A ground-state bootstrap for a spin-½ chain with XIX, XZ, ZX and ZZ terms

Each site n ∈ ℤ has a spin ½, with Pauli matrices Xₙ, Yₙ, Zₙ, and

H = Σₙ [−XₙXₙ₊₂ + 0.5 (XₙZₙ₊₁ + ZₙXₙ₊₁) − ZₙZₙ₊₁].

Without a trial state, bound ⟨YₙYₙ₊₂⟩ and the energy per site, e, in every translation-invariant ground state.

Bounds are rounded outwards (lower ones down, upper ones up). Widths and percentages come from the printed bounds.

A ground state is stationary and no local operator A can lower its energy, so ⟨[H, A]⟩ = 0 and ⟨A†[H, A]⟩ ≥ 0. Here

[H, Xₙ] = 2i(0.5Xₙ₋₁Yₙ − Zₙ₋₁Yₙ + 0.5YₙXₙ₊₁ − YₙZₙ₊₁),
[H, Yₙ] = 2i(−0.5Xₙ₋₁Xₙ + Zₙ₋₁Xₙ + 0.5Zₙ₋₁Zₙ − 0.5XₙXₙ₊₁ + XₙZₙ₊₁ + 0.5ZₙZₙ₊₁ − Xₙ₋₂Zₙ − ZₙXₙ₊₂),
[H, Zₙ] = 2i(−0.5Zₙ₋₁Yₙ − 0.5YₙZₙ₊₁ + Xₙ₋₂Yₙ + YₙXₙ₊₂).

A semidefinite program over locally translation-invariant density matrices on four spins gives only ⟨YₙYₙ₊₂⟩ ≥ −1. Each line adds one equation, or the real part of one inequality, rescaled and with its strings translated to the origin. It was picked for its gain and brevity, from up to 12 violated ones tried at that step. Its value at the previous optimum and the program's new bound follow. Any last steps that gained almost nothing are left out.
- A = 2X₂ − iX₁Y₂ + iZ₁Y₂: ⟨5X₁Z₂ + 3Z₁X₂ − 12Z₁Z₂ − 4X₁X₃ − 5X₁Z₃ − 3Z₁X₃ + 4Z₁Z₃⟩ ≤ −6 (was 0.00), and now ⟨YₙYₙ₊₂⟩ ≥ −0.862.
- A = Y₁: ⟨X₁X₂ − X₁Z₂ − Z₁X₂ − Z₁Z₂ + X₁Z₃ + Z₁X₃⟩ = 0 (was −0.26), and now ⟨YₙYₙ₊₂⟩ ≥ −0.847.

Starting afresh from ⟨YₙYₙ₊₂⟩ ≤ 1:
- A = 2X₁ − iY₁X₂ + iY₁Z₂: ⟨3X₁Z₂ + 5Z₁X₂ − 12Z₁Z₂ − 4X₁X₃ − 3X₁Z₃ − 5Z₁X₃ + 4Z₁Z₃⟩ ≤ −6 (was 0.00), and still ⟨YₙYₙ₊₂⟩ ≤ 1.
- A = X₂ − iX₁Y₂ − iY₁X₂: ⟨2X₁X₂ + 7X₁Z₂ + 3Z₁X₂ − 12Z₁Z₂ − 6X₁X₃ + 4Z₁X₃ − 8Z₁Z₃⟩ ≤ −2 (was 2.67), and now ⟨YₙYₙ₊₂⟩ ≤ 0.961.
- A = X₁Y₂X₃: ⟨X₁X₂ + X₁X₂Z₃X₄ − X₁Y₂Y₃X₄ + X₁Y₂Y₃Z₄ + X₁Z₂X₃X₄ + Z₁Y₂Y₃X₄⟩ = 0 (was 1.42), and now ⟨YₙYₙ₊₂⟩ ≤ 0.945.
- A = Y₁ + Y₂ + 2iX₁X₂: ⟨2X₁X₂ + 7X₁Z₂ + 4Y₁Y₂ + 7Z₁X₂ − 12Z₁Z₂ − 4X₁Z₃ − 4Z₁X₃⟩ ≤ −4 (was 0.58), and now ⟨YₙYₙ₊₂⟩ ≤ 0.916.

Starting afresh from e ≤ 1.470:
- A = Y₂ − iZ₁X₂: ⟨X₁Z₂ + 2Z₁X₂ − 4Z₁Z₂ − 4X₁X₃ − Z₁X₃ + 2Z₁Z₃⟩ ≤ −2 (was 7.93), and now e ≤ 0.087.
- A = X₂ − iX₁Y₂ − iY₁X₂: ⟨2X₁X₂ + 7X₁Z₂ + 3Z₁X₂ − 12Z₁Z₂ − 6X₁X₃ + 4Z₁X₃ − 8Z₁Z₃⟩ ≤ −2 (was 10.16), and now e ≤ −0.316.
- A = Y₁: ⟨X₁X₂ − X₁Z₂ − Z₁X₂ − Z₁Z₂ + X₁Z₃ + Z₁X₃⟩ = 0 (was −1.04), and now e ≤ −0.337.

The state may be averaged over complex conjugation and over the Pauli strings that commute with H, which settles many equations. With the remaining ones that fit the window (for single strings A within it), and the inequalities of all A on k adjacent spins, the bounds are as follows. Widths are those of e, relative to the estimate |e| ≈ 1.5326 from the trial state below.

spins | k | equations | ⟨YₙYₙ₊₂⟩ | e | width / |e| | time
3 | 1 | 1 | −1 to 1 | −1.673 to 0.001 | 109% | 0.07 s
4 | 2 | 2 | −0.756 to 0.827 | −1.673 to −0.436 | 81% | 0.08 s
5 | 3 | 16 | −0.284 to 0.087 | −1.559 to −0.757 | 52% | 0.3 s
6 | 3 | 56 | −0.240 to 0.052 | −1.559 to −0.772 | 51% | 6 s

A matrix-product state of bond dimension 32 has ⟨YₙYₙ₊₂⟩ = −0.1246 and proves e ≤ −1.5326. On six spins:

conditions | ⟨YₙYₙ₊₂⟩
equations only | −0.689 to 0.698
equations, k = 1 | −0.662 to 0.698
equations, k = 2 | −0.370 to 0.464
equations, k = 3 | −0.240 to 0.052
e ≤ −1.5326 only | −0.264 to −0.072
equations, k = 3, e ≤ −1.5326 | −0.196 to −0.117

The interval from commutators, of width 0.292, is 1.5 times wider than the one from the trial energy, of width 0.192. On six spins positivity alone gives e ≥ −1.559, and commutators add nothing to these digits. Without a trial state, the best bounds are −0.240 ≤ ⟨YₙYₙ₊₂⟩ ≤ 0.052 and −1.559 ≤ e ≤ −0.772. They come from the first table's row for six spins. The programs' certificates are not printed.